Weighted Anderson clusters for the spin-½ Heisenberg chain of linked three-pointed stars

Each cell n ∈ ℤ has spins aₙ, bₙ, cₙ and dₙ of length ½ (ħ = 1), and

H = Σₙ [aₙ·bₙ + bₙ·cₙ + bₙ·dₙ + 0.5 dₙ·aₙ₊₁].

Bound the ground-state energy per cell, e, by sharing each coupling among its copies in a finite cluster, equally and then optimally.

Gaps and percentage ranges come from the printed, rounded bounds, and the ranges are rounded outwards (lower ends down, upper ends up).

If the translates of K add up to H, then e is at least K's lowest level. All bounds are verified and rounded outwards. On the consecutive sites a₁, b₁, c₁, d₁, a₂ (written a₁…a₂), equal shares give

K = a₁·b₁ + b₁·c₁ + b₁·d₁ + (1/2) d₁·a₂.

The sectors of K begin at −1.5224 for total spin ½ (5 multiplets), −1.153 for 3/2 (4) and 0.875 for 5/2 (1). The lowest is a root of 512λ³ + 960λ² + 152λ − 187. So e ≥ −1.523.

On a₁…b₂, equal shares give

K = (1/2) (a₁·b₁ + a₂·b₂ + d₁·a₂) + b₁·c₁ + b₁·d₁.

The sectors of K begin at −1.366 for total spin 0 (5 multiplets), −1.533 for 1 (9), −0.879 for 2 (5) and 0.875 for 3 (1). So e ≥ −1.533.

The lowest multiplet has ⟨a₁·b₁⟩ = −0.26 and ⟨a₂·b₂⟩ = −0.61. To first order, moving part of a positive coupling to a copy with a higher mean raises the level. Optimizing and rounding gives

K = 0.75 a₁·b₁ + 0.25 a₂·b₂ + b₁·c₁ + b₁·d₁ + 0.5 d₁·a₂.

The sectors of K begin at −1.384 for total spin 0, −1.478 for 1, −1.005 for 2 and 0.875 for 3. So e ≥ −1.478.

Matrix-product states of bond dimension χ give e ≤ −1.397 (χ = 2), −1.435 (χ = 4), −1.4480 (χ = 8) and −1.4481 (χ = 16 to 48). For 13 of the 35 clusters tried, picked by their results, the table has the lower bound with equal shares, that level's total spin, and the bound with optimized shares. A gap is the distance to −1.4481 as a fraction of |e| ≈ 1.4481.

cluster | spins | states | equal shares | total spin | gap | optimized | gap | time
a₁…a₂ | 5 | 32 | −1.523 | ½ | 5.2% | −1.523 | 5.2% | 0.01 s
a₁…b₂ | 6 | 64 | −1.533 | 1 | 5.9% | −1.478 | 2.1% | 0.03 s
d₁…b₃ | 7 | 128 | −1.627 | ½ | 12% | −1.474 | 1.8% | 0.04 s
b₁…a₃ | 8 | 256 | −1.606 | 0 | 11% | −1.474 | 1.8% | 0.07 s
a₁…a₃ | 9 | 512 | −1.487 | ½ | 2.7% | −1.464 | 1.1% | 0.1 s
a₁…b₃ | 10 | 1024 | −1.525 | 0 | 5.3% | −1.464 | 1.1% | 0.2 s
d₁…b₄ | 11 | 2048 | −1.558 | ½ | 7.6% | −1.459 | 0.75% | 0.3 s
a₁…d₃ | 12 | 4096 | −1.471 | 1 | 1.6% | −1.4543 | 0.43% | 0.4 s
b₁…a₄ | 12 | 4096 | −1.532 | 0 | 5.8% | −1.459 | 0.75% | 0.5 s
c₁…b₄ | 12 | 4096 | −1.558 | degenerate | 7.6% | −1.459 | 0.75% | 0.5 s
d₁…c₄ | 12 | 4096 | −1.532 | 0 | 5.8% | −1.459 | 0.75% | 0.4 s
a₁…a₄ | 13 | 8192 | −1.474 | ½ | 1.8% | −1.4540 | 0.41% | 0.7 s
a₁…b₄ | 14 | 16384 | −1.503 | 1 | 3.8% | −1.4527 | 0.32% | 2 s

So −1.4527 ≤ e ≤ −1.4481. The lower bound comes from the row a₁…b₄, by a separate certificate that is not printed. Optimized, a₁…a₃ already beats the −1.471 of twelve spins with equal shares. The cluster c₁…b₄, which cuts b₁·c₁, b₁·d₁ on the left and b₄·c₄, b₄·d₄ on the right, leaves an optimized gap of 0.0109, which is 1.8 times the 0.0062 of a₁…d₃, which cuts d₀·a₁ on the left and d₃·a₄ on the right. On d₁…b₄ optimizing gains 0.099. With the rest kept equal, reweighting aₙ·bₙ, bₙ·cₙ and bₙ·dₙ alone recovers 87% of the unrounded gain; dₙ·aₙ₊₁ alone, 62% (separate gains need not add up).

On a₁…b₄, the rounded shares below, listed from left to right, prove e ≥ −1.4529. This cluster's −1.4527 in the table above uses the shares before rounding. At the optimum, some state of the lowest level gives all copies of a term one mean. The means are uncertified.

term | copies' means at equal shares | new shares | common mean at the optimum | trial state
aₙ·bₙ | −0.36, −0.26, −0.26, −0.68 | 0.14, 0.47, 0.36, 0.03 | −0.344 | −0.336
bₙ·cₙ | −0.51, −0.56, −0.49 | 0.19, 0.49, 0.32 | −0.510 | −0.519
bₙ·dₙ | −0.35, −0.35, −0.43 | 0.23, 0.49, 0.28 | −0.343 | −0.336
dₙ·aₙ₊₁ | −0.54, −0.54, −0.23 | 0.2, 0.24, 0.06 | −0.512 | −0.514

The classical energy is −0.875, so fluctuations deepen it by 65.4 to 66.1%. Linear spin-wave theory gives −1.4037, above [−1.4527, −1.4481].

With coupling J on dₙ·aₙ₊₁, the cluster a₁…b₂ has these rounded best shares. The upper bounds use χ ≤ 16.

J | equal-share bound | shares of aₙ·bₙ | e ≥ | e ≤
0.25 | −1.474 | 0.9, 0.1 | −1.354 | −1.331
0.75 | −1.635 | 0.7, 0.3 | −1.616 | −1.585
1 | −1.767 | 0.6, 0.4 | −1.763 | −1.734
1.5 | −2.079 | 0.45, 0.55 | −2.078 | −2.057